Rotating before bounding: six Majorana fermions with four couplings

The γᵢ are Hermitian, with γᵢγⱼ + γⱼγᵢ = 2δᵢⱼ, and act on 8 states, of both fermion parities. A string is a Hermitian product such as iγ₁γ₂, and squares to 1. Enclose the lowest eigenvalue E₀ of
  (a) H = γ₁γ₂γ₄γ₅ + γ₁γ₂γ₄γ₆ + γ₁γ₄γ₅γ₆ + γ₂γ₃γ₄γ₆
  (b) H = 2γ₁γ₂γ₄γ₅ − 2γ₁γ₂γ₄γ₆ − γ₁γ₄γ₅γ₆ + 2γ₂γ₃γ₄γ₆

Bounds, including intermediate ones, are rounded outwards (lower ones down, upper ones up). Percentages come from the rounded numbers as printed.

(a) A sum Σ aP of mutually anticommuting strings squares to Σ a², so it is at least −√(Σ a²). Splitting the terms into such groups,
  γ₁γ₂γ₄γ₅ + γ₁γ₂γ₄γ₆ + γ₁γ₄γ₅γ₆ ≥ −√(1 + 1 + 1) = −√3
  γ₂γ₃γ₄γ₆ ≥ −1
and E₀ ≥ −1 − √3 ≥ −2.7321.

A unitary U = exp(iθG/2) keeps the spectrum but changes this bound, so G and θ can be chosen to improve it. A string P that anticommutes with G becomes U†PU = cP + i·sPG, where c = cos θ and s = sin θ. G = iγ₁γ₃ with c = 0.96, s = −0.28 sends
  γ₁γ₂γ₄γ₅ → 0.96γ₁γ₂γ₄γ₅ − 0.28γ₂γ₃γ₄γ₅, γ₁γ₂γ₄γ₆ → 0.96γ₁γ₂γ₄γ₆ − 0.28γ₂γ₃γ₄γ₆, γ₁γ₄γ₅γ₆ → 0.96γ₁γ₄γ₅γ₆ + 0.28γ₃γ₄γ₅γ₆, γ₂γ₃γ₄γ₆ → 0.96γ₂γ₃γ₄γ₆ + 0.28γ₁γ₂γ₄γ₆
and gives H′ = 0.96γ₁γ₂γ₄γ₅ − 0.28γ₂γ₃γ₄γ₅ + 1.24γ₁γ₂γ₄γ₆ + 0.68γ₂γ₃γ₄γ₆ + 0.96γ₁γ₄γ₅γ₆ + 0.28γ₃γ₄γ₅γ₆.

Grouping again,
  0.96γ₁γ₂γ₄γ₅ + 1.24γ₁γ₂γ₄γ₆ + 0.96γ₁γ₄γ₅γ₆ ≥ −1.839
  −0.28γ₂γ₃γ₄γ₅ + 0.68γ₂γ₃γ₄γ₆ + 0.28γ₃γ₄γ₅γ₆ ≥ −0.787
so E₀ ≥ −2.626.

For an upper bound, use the original H and start from the uniform mixture with γ₁γ₂γ₄γ₅ = γ₂γ₃γ₄γ₆ = −1. Apply U in turn for
  G = iγ₂γ₆, c₁ = 21/29, s₁ = 20/29
  G = iγ₁γ₃, c₂ = 12/13, s₂ = 5/13
Only products of the fixed strings have nonzero means in the starting state, so ⟨γ₁γ₂γ₄γ₅⟩ = −c₁c₂ = −252/377, ⟨γ₁γ₂γ₄γ₆⟩ = −s₂ = −5/13, ⟨γ₁γ₄γ₅γ₆⟩ = −s₁c₂ = −240/377, ⟨γ₂γ₃γ₄γ₆⟩ = −c₂ = −12/13. This gives ⟨H⟩ = −252/377 − 5/13 − 240/377 − 12/13 = −985/377 ≤ −2.6127.

Hence −2.626 ≤ E₀ ≤ −2.6127, a gap of 0.51% of the trial energy's depth below the spectrum's mean (at 0). Numerically (uncertified) E₀ ≈ −2.6131, so the lower bound has 97% of the slack.

(b) Grouping the terms,
  2γ₁γ₂γ₄γ₅ − 2γ₁γ₂γ₄γ₆ − γ₁γ₄γ₅γ₆ ≥ −√(4 + 4 + 1) = −3
  2γ₂γ₃γ₄γ₆ ≥ −2
and E₀ ≥ −5.

G = iγ₁γ₃ with c = 0.6, s = −0.8 sends
  2γ₁γ₂γ₄γ₅ → 1.2γ₁γ₂γ₄γ₅ − 1.6γ₂γ₃γ₄γ₅, −2γ₁γ₂γ₄γ₆ → −1.2γ₁γ₂γ₄γ₆ + 1.6γ₂γ₃γ₄γ₆, −γ₁γ₄γ₅γ₆ → −0.6γ₁γ₄γ₅γ₆ − 0.8γ₃γ₄γ₅γ₆, 2γ₂γ₃γ₄γ₆ → 1.2γ₂γ₃γ₄γ₆ + 1.6γ₁γ₂γ₄γ₆
and gives H′ = 1.2γ₁γ₂γ₄γ₅ − 1.6γ₂γ₃γ₄γ₅ + 0.4γ₁γ₂γ₄γ₆ + 2.8γ₂γ₃γ₄γ₆ − 0.6γ₁γ₄γ₅γ₆ − 0.8γ₃γ₄γ₅γ₆.

Grouping again,
  1.2γ₁γ₂γ₄γ₅ + 0.4γ₁γ₂γ₄γ₆ − 0.6γ₁γ₄γ₅γ₆ ≥ −1.4
  −1.6γ₂γ₃γ₄γ₅ + 2.8γ₂γ₃γ₄γ₆ − 0.8γ₃γ₄γ₅γ₆ ≥ −3.323
so E₀ ≥ −4.723.

For an upper bound, use the original H and start from the uniform mixture with γ₁γ₂γ₄γ₅ = γ₂γ₃γ₄γ₆ = −1. Apply U in turn for
  G = iγ₁γ₃, c₁ = 15/17, s₁ = −8/17
  G = iγ₂γ₆, c₂ = 15/17, s₂ = −8/17
Then ⟨γ₁γ₂γ₄γ₅⟩ = −c₁c₂ = −225/289, ⟨γ₁γ₂γ₄γ₆⟩ = −s₁ = 8/17, ⟨γ₁γ₄γ₅γ₆⟩ = −c₁s₂ = 120/289, ⟨γ₂γ₃γ₄γ₆⟩ = −c₁ = −15/17. This gives ⟨H⟩ = 2·(−225/289) − 2·(8/17) − 120/289 + 2·(−15/17) = −1352/289 ≤ −4.6782.

Hence −4.723 ≤ E₀ ≤ −4.6782, a gap of 0.96% of the trial energy's depth below the spectrum's mean (at 0). Numerically E₀ ≈ −4.6845, so the lower bound has 86% of the slack.